From DQ towards DQG, one inequality at a time: singlet BeB⁻ at 2.7 Å, (6e, 8o)

The bond is stretched from 1.88 to 2.7 Å. H is the Coulomb Hamiltonian of 6 electrons in the 8 natural orbitals of a ¹A₁ CASSCF/6-31G solution, with 2 inner orbitals (2 a₁) kept full. This finite model is defined by its integrals in double precision, and its lower bounds say nothing about the continuum.

Orbitals (C2v labels; main atomic weights):
1 (a₁): σ; B 2s 80%, Be 2s 18%
2 (a₁): mixed σ; Be 2s 69%, B 2s 17%
3 (b₂), 4 (b₁): π; B 2p 66%, Be 2p 32%
5 (a₁): σ; B 2p 62%, Be 2p 31%
6 (b₁), 7 (b₂): π*; Be 2p 65%, B 2p 34%
8 (a₁): σ*; Be 2p 66%, B 2p 25%

The determinant Φ with occupations |22200000⟩ lies at −38.9904 hartree. E is H's lowest singlet eigenvalue, in millihartree (mEh) from there, and −E will be called the correlation energy. Starting from the DQ lower bound, how much does each short violated inequality of type G buy?

Energy bounds are rounded outwards (lower ones down, upper ones up). The gaps and percentages that follow come from the printed numbers.

⟨H⟩ is linear in the one- and two-electron density matrices (the moments), so its minimum under conditions that every state obeys is a lower bound, here certified in interval arithmetic. The minimizing moments are called the optimum. With annihilators a, occupations n = a†a and their total N, ⟨B†B⟩ ≥ 0 for any linear combination B of monomials aa (D), a†a† (Q) or a†a (G). The moments are spin-invariant, and obey the sum rules ⟨X(N − 6)⟩ = ⟨XS_z⟩ = 0 for X = 1 or a†a.

Full CI (328 ¹A₁ functions) gives a state Ψ with the leading weights |22200000⟩ 0.376, |22020000⟩ 0.376, |22000020⟩ 0.042, |22000200⟩ 0.042, |20202000⟩ 0.019, |20022000⟩ 0.019 and occupations 1.925, 1.784, 0.889, 0.889, 0.165, 0.158, 0.158, 0.032. With such a weight, Φ may lie well above the Hartree–Fock determinant, which would make relative gaps look smaller. Another singlet has practically the same energy, so an optimum may resemble a mixture of states more than Ψ. Ψ proves E ≤ −125.8 and is numerically exact, so a lower bound's gap to that is its own slack. DQ gives E ≥ −950.8, a gap of 656% of the correlation energy, and DQG gives E ≥ −177.3 (41%, in 0.2 s). Each step below finds a few monomials that expose a violation in the last optimum, imposes the condition on all their combinations (a small block of its matrix), and minimizes again. Progress is given as a share of the way from DQ to DQG. Moments are uncertified, and those of the DQ optimum include the occupations 1.279, 1.280, 0.648, 0.648, 0.521, 0.615, 0.615, 0.395.

Step 1. The optimum violates G on orbitals 1 [σ] and 2 [mixed σ]. For B = a†₂↑a₁↑, B†B = n₁↑(1−n₂↑) = n₁↑ − n₁↑n₂↑ has the mean 0.103 in Ψ, but −0.485 in that optimum. Then E ≥ −941.3, up by 9.5, and 1.2% of the way.

Step 2. The optimum violates G on orbitals 4 [π] and 6 [π*]. Take B₁ = a†₆↓a₄↓ and B₂ = a†₄↑a₆↑.
rounded mean of | Ψ | after step 1
B₁†B₁ = n₄↓(1−n₆↓) = n₄↓ − n₄↓n₆↓ | 0.439 | −0.072
B₂†B₂ = (1−n₄↑)n₆↑ = n₆↑ − n₄↑n₆↑ | 0.073 | −0.138
B₁†B₂ = a†₄↓a₆↓a†₄↑a₆↑ = a†₄↑a†₄↓a₆↓a₆↑ | −0.141 | −0.572
The last column's −0.138 for B₂ is already impossible, and the cross term makes it worse. For B = B₁ + B₂, ⟨B†B⟩ = −0.072 − 0.138 − 2×0.572 = −1.354, against 0.230 in Ψ. Then E ≥ −930.0, up by 11.3, and 2.7% of the way.

Step 3. The optimum violates G on orbitals 3 [π] and 7 [π*]. Take B₁ = a†₇↑a₃↓ and B₂ = a†₃↑a₇↓.
rounded mean of | Ψ | after step 2
B₁†B₁ = n₃↓(1−n₇↑) = n₃↓ − n₃↓n₇↑ | 0.428 | 0.013
B₂†B₂ = (1−n₃↑)n₇↓ = n₇↓ − n₃↑n₇↓ | 0.062 | −0.008
B₁†B₂ = a†₃↓a₇↑a†₃↑a₇↓ = −a†₃↑a†₃↓a₇↓a₇↑ | 0.141 | 0.454
The last column's −0.008 for B₂ is already impossible, and the cross term makes it worse. For B = B₁ − B₂, ⟨B†B⟩ = 0.013 − 0.008 − 2×0.454 = −0.903, against 0.208 in Ψ. Then E ≥ −923.0, up by 7.0, and 3.6% of the way.

Step 4. The optimum violates G on orbitals 3, 4 [π] and 6, 7 [π*]. Take B₁ = a†₄↑a₆↓ and B₂ = a†₃↑a₇↓.
rounded mean of | Ψ | after step 3
B₁†B₁ = (1−n₄↑)n₆↓ = n₆↓ − n₄↑n₆↓ | 0.062 | 0.157
B₂†B₂ = (1−n₃↑)n₇↓ = n₇↓ − n₃↑n₇↓ | 0.062 | 0.038
B₁†B₂ = a†₆↓a₄↑a†₃↑a₇↓ = −a†₃↑a†₆↓a₇↓a₄↑ | 0.000 | −0.395
In the last column the cross term's size exceeds the Cauchy–Schwarz limit √(0.157×0.038) = 0.077. For B = B₁ + B₂, ⟨B†B⟩ = 0.157 + 0.038 − 2×0.395 = −0.595, against 0.124 in Ψ. Then E ≥ −919.4, up by 3.6, and 4.1% of the way.

Step 5. The optimum violates G on orbitals 1 [σ], 2 [mixed σ], 4 [π] and 6 [π*]. Take B₁ = a†₆↑a₄↑ and B₂ = a†₁↑a₂↑.
rounded mean of | Ψ | after step 4
B₁†B₁ = n₄↑(1−n₆↑) = n₄↑ − n₄↑n₆↑ | 0.439 | 0.136
B₂†B₂ = (1−n₁↑)n₂↑ = n₂↑ − n₁↑n₂↑ | 0.033 | −0.063
B₁†B₂ = a†₄↑a₆↑a†₁↑a₂↑ = a†₁↑a†₄↑a₆↑a₂↑ | −0.004 | −0.285
The last column's −0.063 for B₂ is already impossible, and the cross term makes it worse. For B = B₁ + B₂, ⟨B†B⟩ = 0.136 − 0.063 − 2×0.285 = −0.497, against 0.464 in Ψ. Then E ≥ −910.3, up by 9.1, and 5.2% of the way.

Step 6. The optimum violates G on orbitals 1 [σ], 2 [mixed σ], 3 [π] and 7 [π*]. Take B₁ = a†₇↑a₃↑ and B₂ = a†₁↑a₂↑.
rounded mean of | Ψ | after step 5
B₁†B₁ = n₃↑(1−n₇↑) = n₃↑ − n₃↑n₇↑ | 0.439 | 0.126
B₂†B₂ = (1−n₁↑)n₂↑ = n₂↑ − n₁↑n₂↑ | 0.033 | 0.060
B₁†B₂ = a†₃↑a₇↑a†₁↑a₂↑ = a†₁↑a†₃↑a₇↑a₂↑ | 0.004 | 0.323
In the last column the cross term's size exceeds the Cauchy–Schwarz limit √(0.126×0.060) = 0.087. For B = B₁ − B₂, ⟨B†B⟩ = 0.126 + 0.060 − 2×0.323 = −0.460, against 0.464 in Ψ. Then E ≥ −904.3, up by 6.0, and 6.0% of the way.

Step 7. The optimum violates G on orbital 5 [σ]. For B = a†₅↑a₅↓, B†B = (1−n₅↑)n₅↓ = n₅↓ − n₅↑n₅↓ has the mean 0.027 in Ψ, but −0.225 in that optimum. Then E ≥ −902.4, up by 1.9, and 6.3% of the way.

Step 8. The optimum violates G on orbitals 1, 5 [σ]. Take B₁ = a†₅↓a₁↓ and B₂ = a†₁↑a₅↑.
rounded mean of | Ψ | after step 7
B₁†B₁ = n₁↓(1−n₅↓) = n₁↓ − n₁↓n₅↓ | 0.893 | 0.341
B₂†B₂ = (1−n₁↑)n₅↑ = n₅↑ − n₁↑n₅↑ | 0.013 | 0.054
B₁†B₂ = a†₁↓a₅↓a†₁↑a₅↑ = a†₁↑a†₁↓a₅↓a₅↑ | −0.060 | −0.373
In the last column the cross term's size exceeds the Cauchy–Schwarz limit √(0.341×0.054) = 0.136. For B = B₁ + B₂, ⟨B†B⟩ = 0.341 + 0.054 − 2×0.373 = −0.351, against 0.786 in Ψ. Then E ≥ −901.0, up by 1.4, and 6.4% of the way.

Step 9. The optimum violates G on orbitals 1 [σ] and 3 [π]. Take B₁ = a†₃↓a₁↓ and B₂ = a†₁↑a₃↑.
rounded mean of | Ψ | after step 8
B₁†B₁ = n₁↓(1−n₃↓) = n₁↓ − n₁↓n₃↓ | 0.538 | 0.305
B₂†B₂ = (1−n₁↑)n₃↑ = n₃↑ − n₁↑n₃↑ | 0.020 | 0.063
B₁†B₂ = a†₁↓a₃↓a†₁↑a₃↑ = a†₁↑a†₁↓a₃↓a₃↑ | −0.012 | −0.368
In the last column the cross term's size exceeds the Cauchy–Schwarz limit √(0.305×0.063) = 0.139. For B = B₁ + B₂, ⟨B†B⟩ = 0.305 + 0.063 − 2×0.368 = −0.368, against 0.534 in Ψ. Then E ≥ −899.4, up by 1.6, and 6.6% of the way.

Step 10. The optimum violates G on orbitals 1 [σ] and 4 [π]. Take B₁ = a†₄↓a₁↓ and B₂ = a†₁↑a₄↑.
rounded mean of | Ψ | after step 9
B₁†B₁ = n₁↓(1−n₄↓) = n₁↓ − n₁↓n₄↓ | 0.538 | 0.240
B₂†B₂ = (1−n₁↑)n₄↑ = n₄↑ − n₁↑n₄↑ | 0.020 | 0.001
B₁†B₂ = a†₁↓a₄↓a†₁↑a₄↑ = a†₁↑a†₁↓a₄↓a₄↑ | −0.012 | −0.334
In the last column the cross term's size exceeds the Cauchy–Schwarz limit √(0.240×0.001) = 0.015. For B = B₁ + B₂, ⟨B†B⟩ = 0.240 + 0.001 − 2×0.334 = −0.427, against 0.534 in Ψ. Then E ≥ −897.1, up by 2.3, and 6.9% of the way.

Some later steps, taken in the same way:
step | type | the block's lowest eigenvalue | E ≥ | of the way | gap over −E
15 | G | −0.19 | −877.5 | 9.5% | 598%
20 | G | −0.15 | −867.6 | 11% | 590%
30 | G | −0.12 | −858.9 | 12% | 583%
40 | G | −0.068 | −852.4 | 13% | 578%

At step 10, withdrawing the block of step 1, 2, 3, 4, 5, 6, 7, 8, 9 or 10 would cost under 0.1, 2.0, 0.8, 0.4, 10.2, 9.1, 0.2, 3.8, 2.5 or 2.3 mEh. After step 40, the whole matrix still has an eigenvalue of −1.4 in G.